Temple's inequality by Wick ordering in two dimensions

(a) A particle in two dimensions has H = −∇² + V with V = x⁴/5 + y⁴ − xy + y² (ħ²/2m = 1). E₀ is its lowest energy. Enclose E₀ from the mean and variance of H in a Gaussian.
(b) As in (a), with V = x⁴/5 + y⁴ + x² − xy + y².
(c) As in (a), with V = x⁴/5 + y⁴ + 4x² − xy + y².

Bounds are rounded outwards (lower ones down, upper ones up), and energy variances are rounded up. Gaps and percentages come from the rounded numbers as printed.

(a) The ground state is unchanged by every reversal of coordinates that keeps V; let E₁ be the next such level. With V₀ = x² + y²,
  V − V₀ = (1/5)(x² − 5y²/12 − 35/12)² + (139/144)(y² − 83/139)² + (1/6)(xy − 1)² + (1/6)(x − 2y)² − 615/278
V₀'s first such excited state is the one that grows as x² times its Gaussian, at 1 + 1 + 2 + 2 = 6, so E₁ ≥ 6 − 615/278 > 37/10 = ρ. If E₁ ≥ ρ, then (H − E₀)(H − ρ) ≥ 0, so a state of mean energy η < ρ and variance σ² gives Temple's bounds η − σ²/(ρ − η) ≤ E₀ ≤ η.

If a Gaussian φ² gives x the variance α, the Wick powers :x²: = x² − α, :x³: = x³ − 3αx and :x⁴: = x⁴ − 6αx² + 3α² are orthogonal, with ⟨(:xⁿ:)²⟩ = n!αⁿ. Mixed powers are their products. In them, the constant term of Hφ/φ is η and the rest gives σ².

Take φ = e^(−x²/2 − y²), with variances (1/2, 1/4). Then
  Hφ/φ = x⁴/5 + y⁴ − x² − xy − 3y² + 3
    = (1/5):x⁴: + :y⁴: − (2/5):x²: − :xy: − (3/2):y²: + 167/80
  σ² = (1/5)²(3/2) + (3/32) + (2/5)²(1/2) + (1/8) + (3/2)²(1/8) ≤ 0.64
with 44% of that from :y²:. So η = 167/80 and E₀ ≥ 167/80 − 0.64/(37/10 − 167/80) = 17447/10320 > 1.690.

Take φ = e^(−x²/2 − 5y²/6), with variances (1/2, 3/10). Then
  Hφ/φ = x⁴/5 + y⁴ − x² − xy − 16y²/9 + 8/3
    = (1/5):x⁴: + :y⁴: − (2/5):x²: − :xy: + (1/45):y²: + 154/75
  σ² = (1/5)²(3/2) + (243/1250) + (2/5)²(1/2) + (3/20) + (1/45)²(9/50) ≤ 0.485
with 40% of that from :y⁴:. So η = 154/75 and E₀ ≥ 154/75 − 0.485/(37/10 − 154/75) > 1.758.

So 1.758 ≤ E₀ ≤ 2.054, a gap of 15% of the zero-point energy (2.04). Numerically (uncertified) E₀ ≈ 1.9725. On the same scale the lower bounds 1.690 and 1.758 miss it by 14% and 11%, and the upper bounds 2.088 and 2.054 by 5.7% and 4.0%.

(b) With V₀ = x² + y²,
  V − V₀ = (1/5)(x² − 5/4)² + (y² − 1/2)² + (1/2)(x − y)² + y²/2 − 9/16
V₀'s first such excited state is the one that grows as x² times its Gaussian, at 1 + 1 + 2 + 2 = 6, so E₁ ≥ 6 − 9/16 > 27/5 = ρ.

Take φ = e^(−x²/2 − y²), with variances (1/2, 1/4). Then
  Hφ/φ = x⁴/5 + y⁴ − xy − 3y² + 3
    = (1/5):x⁴: + :y⁴: + (3/5):x²: − :xy: − (3/2):y²: + 207/80
  σ² = (1/5)²(3/2) + (3/32) + (3/5)²(1/2) + (1/8) + (3/2)²(1/8) ≤ 0.74
with 38% of that from :y²:. So η = 207/80 and E₀ ≥ 207/80 − 0.74/(27/5 − 207/80) = 41839/18000 > 2.324.

Take φ = e^(−2x²/3 − 5y²/6), with variances (3/8, 3/10). Then
  Hφ/φ = x⁴/5 + y⁴ − 7x²/9 − xy − 16y²/9 + 3
    = (1/5):x⁴: + :y⁴: − (59/180):x²: − :xy: + (1/45):y²: + 4047/1600
  σ² = (1/5)²(243/512) + (243/1250) + (59/180)²(9/32) + (9/80) + (1/45)²(9/50) ≤ 0.357
with 54% of that from :y⁴:. So η = 4047/1600 and E₀ ≥ 4047/1600 − 0.357/(27/5 − 4047/1600) > 2.405.

So 2.405 ≤ E₀ ≤ 2.530, a gap of 5.0% of the zero-point energy. Numerically (uncertified) E₀ ≈ 2.4881. On the same scale the lower bounds 2.324 and 2.405 miss it by 6.6% and 3.3%, and the upper bounds 2.588 and 2.530 by 4.0% and 1.7%.

(c) With V₀ = 4x² + 4y²,
  V − V₀ = (1/5)(x² − 5y²/4)² + (11/16)(y² − 24/11)² + (1/2)(xy − 1)² − 83/22
V₀'s first such excited state is the one that grows as x² times its Gaussian, at 2 + 2 + 4 + 4 = 12, so E₁ ≥ 12 − 83/22 > 41/5 = ρ.

Take φ = e^(−x² − y²), with variances (1/4, 1/4). Then
  Hφ/φ = x⁴/5 + y⁴ − xy − 3y² + 4
    = (1/5):x⁴: + :y⁴: + (3/10):x²: − :xy: − (3/2):y²: + 139/40
  σ² = (1/5)²(3/32) + (3/32) + (3/10)²(1/8) + (1/16) + (3/2)²(1/8) ≤ 0.453
with 62% of that from :y²:. So η = 139/40 and E₀ ≥ 139/40 − 0.453/(41/5 − 139/40) = 42577/12600 > 3.379.

Take φ = e^(−x² − 5y²/6), with variances (1/4, 3/10). Then
  Hφ/φ = x⁴/5 + y⁴ − xy − 16y²/9 + 11/3
    = (1/5):x⁴: + :y⁴: + (3/10):x²: − :xy: + (1/45):y²: + 4129/1200
  σ² = (1/5)²(3/32) + (243/1250) + (3/10)²(1/8) + (3/40) + (1/45)²(9/50) ≤ 0.285
with 68% of that from :y⁴:. So η = 4129/1200 and E₀ ≥ 4129/1200 − 0.285/(41/5 − 4129/1200) > 3.380.

So 3.380 ≤ E₀ ≤ 3.441, a gap of 1.8% of the zero-point energy. Numerically (uncertified) E₀ ≈ 3.4183. On the same scale the lower bounds 3.379 and 3.380 miss it by 1.1% and 1.1%, and the upper bounds 3.475 and 3.441 by 1.7% and 0.66%.